The ground-state spin of Cr₆Fe₅ as an 11-site fragment of the face-centred cubic lattice

Sites 1, 2, 4, 5, 6, 8 are Cr³⁺ (s = 3/2); sites 3, 7, 9, 10, 11 are Fe³⁺ (s = 5/2). H = Σ J Sᵢ·Sⱼ over 13 bonds (model values, cm⁻¹):
J = 10 on 2–3, 3–7, 4–9, 6–7, 8–10, 9–10, 9–11, 10–11
J = 8 on 1–2, 2–4, 4–8, 5–6, 6–8
Without diagonalizing, which total spin from 1/2 to 43/2 has the least energy E(S)? M is the total Sᶻ.

Bounds, including those in the coupled state's steps, are rounded outwards (lower ones down, upper ones up) unless marked “about”. Differences and the percentage come from the printed bounds.

Lieb–Mattis fails on the loop 9–10–11–9, with its 3 antiferromagnetic bonds. A best collinear state turns 2, 5, 7, 8, 9 down and frustrates 10–11, for an energy −490 + 2×62.5 = −365 and |M| = 5/2.

S(A) sums the spins on the sites A, and a ⊗ b → c gives the sizes of two spins and of their sum. In a coupled state Sᵢ acts as gᵢS(A) (projection theorem), with g = 1 at first. Joining A to B adds the energy K times the product S(A)·S(B), where K = Σ J gᵢgⱼ over the bonds between them:
  Align S(1,3) to 4: g = 3/8 for s = 3/2 and 5/8 for s = 5/2.
  Align S(5,7,8) to 11/2: g = 3/11 for s = 3/2 and 5/11 for s = 5/2.
  S₁₀ with S₁₁, 5/2 ⊗ 5/2 → 3: product (12 − 8.75 − 8.75)/2 = −2.75, K = 10, energy −27.5; g scales by 1/2 and 1/2.
  S₄ with S(10,11), 3/2 ⊗ 3 → 9/2: product (24.75 − 3.75 − 12)/2 = 4.5, K = 0, energy 0; g scales by (3.75 + 4.5)/24.75 = 1/3 and 2/3.
  S(4,10,11) with S₉, 9/2 ⊗ 5/2 → 2: product (6 − 24.75 − 8.75)/2 = −13.75, K = 3×10×(1/3) = 10, energy −137.5; g scales by (24.75 − 13.75)/6 = 11/6 and −5/6.
  S(5,7,8) with S₆, 11/2 ⊗ 3/2 → 4: product (20 − 35.75 − 3.75)/2 = −9.75, K = 2×8×(3/11) + 10×(5/11) = 98/11, energy −1911/22; g scales by (35.75 − 9.75)/20 = 13/10 and −3/10.
  S(1,3) with S(4,9,10,11), 4 ⊗ 2 → 6: product (42 − 20 − 6)/2 = 8, K = 0, energy 0; g scales by (20 + 8)/42 = 2/3 and 1/3.
  S(1,3,4,9,10,11) with S(5,6,7,8), 6 ⊗ 4 → 2: product (6 − 42 − 20)/2 = −28, K = 10×(5/12)×(13/22) + 8×(11/54)×(39/110) + 10×(11/54)×(39/110) = 2483/660, energy < −105.339; g scales by (42 − 28)/6 = 7/3 and −4/3.
  S(1,3…11) with S₂, 2 ⊗ 3/2 → 1/2: product (0.75 − 6 − 3.75)/2 = −4.5, K = 8×(7/12) + 10×(35/36) + 8×(77/162) = 2947/162, energy −2947/36.
So min E ≤ −27.5 − 137.5 − 1911/22 − 105.339 − 2947/36 < −439.06, with S = 1/2. A matrix-product state certifies E(1/2) ≤ −467.22. Any sector with a lower bound above that is out.

Split H − 24.5M into solvable pieces, whose minima add up to a lower bound. M′ is a piece's own M:
  5 S₁·S₂ − 10M′ is least at 3/2 ⊗ 3/2 → 1: 5×(−2.75) − 10×1 = −23.75; likewise S₅·S₆
  9 S₂·S₃ − 3.5M′ is least at 3/2 ⊗ 5/2 → 1: 9×(−5.25) − 3.5×1 = −50.75; likewise S₆·S₇
  8 S₃·S₇ − 16M′ is least at 5/2 ⊗ 5/2 → 1: 8×(−7.75) − 16×1 = −78
  8 S₄·S₈ − 16M′ is least at 3/2 ⊗ 3/2 → 1: 8×(−2.75) − 16×1 = −38
  5 S₄·S₉ is least at 3/2 ⊗ 5/2 → 1: 5×(−5.25) = −26.25; likewise S₈·S₁₀
  3 S₂·S(1,4) − 8.5M′ is least at 3/2 ⊗ 3 → 5/2: 3×(−3.5) − 8.5×(5/2) = −31.75; likewise S₆·S(5,8)
  S₃·S(2,7) − 2.5M′ is least at 5/2 ⊗ 4 → 3/2: −12.5 − 2.5×(3/2) = −16.25; likewise S₇·S(3,6)
  5 S₄·S(2,9) is least at 3/2 ⊗ 4 → 5/2: 5×(−7.5) = −37.5; likewise S₈·S(6,10)
  5 S(9,10,11)² − 24.5M′ is least at spin 3/2: 5×3.75 − 24.5×(3/2) = −18
Bonds in several pieces get their full J: 5 + 3 = 8 on 1–2, 2–4; 9 + 1 = 10 on 2–3; 8 + 2×1 = 10 on 3–7; 2×5 = 10 on 4–9 (and bonds equivalent by symmetry). The pieces' fields total 10 + 8.5 = 18.5 on 1, 5; 10 + 8.5 + 3.5 + 2.5 = 24.5 on 2, 6; 16 + 3.5 + 2×2.5 = 24.5 on 3, 7; 16 + 8.5 = 24.5 on 4, 8; 24.5 on 9, 10, 11. The field missing on single spins costs at most 2×6×(3/2) = 18. Subtract the squares' s(s+1) terms, 131.25. The sum is −2×23.75 − 2×50.75 − 78 − 38 − 2×26.25 − 2×31.75 − 2×16.25 − 2×37.5 − 18 − 18 − 131.25 = −655.75, so at M = S, E(S) ≥ −655.75 + 24.5S. That reaches −467.22 at S ≈ 7.70, and excludes S ≥ 17/2.

A moment bound minimizes ⟨H⟩ requiring only ⟨O†O⟩ ≥ 0 for spin polynomials O of a given degree (at degree 3, scalars and vectors on connected sites), and that S² acts as S(S+1) in the moments used. Optimality adds two facts about a sector's lowest state: ⟨[H, Sᵢ·Sⱼ×Sₖ]⟩ = 0, and ⟨[O, [H, O]]⟩ ≥ 0 for O = Σ c Sᵢ·Sⱼ. Certified bounds on E(S) (costs are for S = 1/2), with a dash where one wasn't run:
S | multiplets | degree 1 (30 moments, <0.1 s) ≥ | degree 2 (820, 0.9 s) ≥ | + optimality (820, 2 s) ≥ | + degree 3 (2180, 8 s) ≥ | trial ≤
1/2 | 109,380 | −590.39 | −470.41 | −469.63 | −467.92 | −467.22
3/2 | 205,939 | −590.20 | −470.08 | −469.28 | −467.00 | −465.88
5/2 | 279,226 | −587.53 | −467.44 | −466.47 | – | –
7/2 | 322,945 | −582.25 | −461.84 | – | – | –
9/2 | 335,760 | −573.95 | −452.33 | – | – | –
11/2 | 320,985 | −562.14 | −437.97 | – | – | –
13/2 | 285,354 | −546.33 | −418.38 | – | – | –
15/2 | 237,272 | −526.12 | −393.61 | – | – | –
The spins not listed are already excluded.

Degree 1 removes none; degree 2 removes S = 7/2 to 15/2; optimality removes S = 5/2; degree 3 removes S = 3/2. E(1/2) is enclosed to 0.7 cm⁻¹ (0.15% of 467.22). So the ground state has S = 1/2, and not the collinear 5/2. The lowest level of another spin lies between −467 + 467.22 = 0.22 and −465.88 + 467.92 = 2.04 cm⁻¹ higher. In H − hM, no higher spin crosses before h = 0.22 cm⁻¹, about 0.24 T at g = 2 (0.9337 cm⁻¹ per tesla).

Uncertified, symmetrized ⟨Sᵢ·Sⱼ⟩ at S = 1/2 in the last relaxation (trial state in brackets), for one bond of each symmetry class: −2.80 (−2.81) on 1–2, −4.28 (−4.28) on 2–3, −2.23 (−2.23) on 2–4, −7.73 (−7.73) on 3–7, −2.38 (−2.37) on 4–8, −4.27 (−4.28) on 4–9, −3.98 (−4.08) on 9–10, −4.01 (−3.92) on 9–11.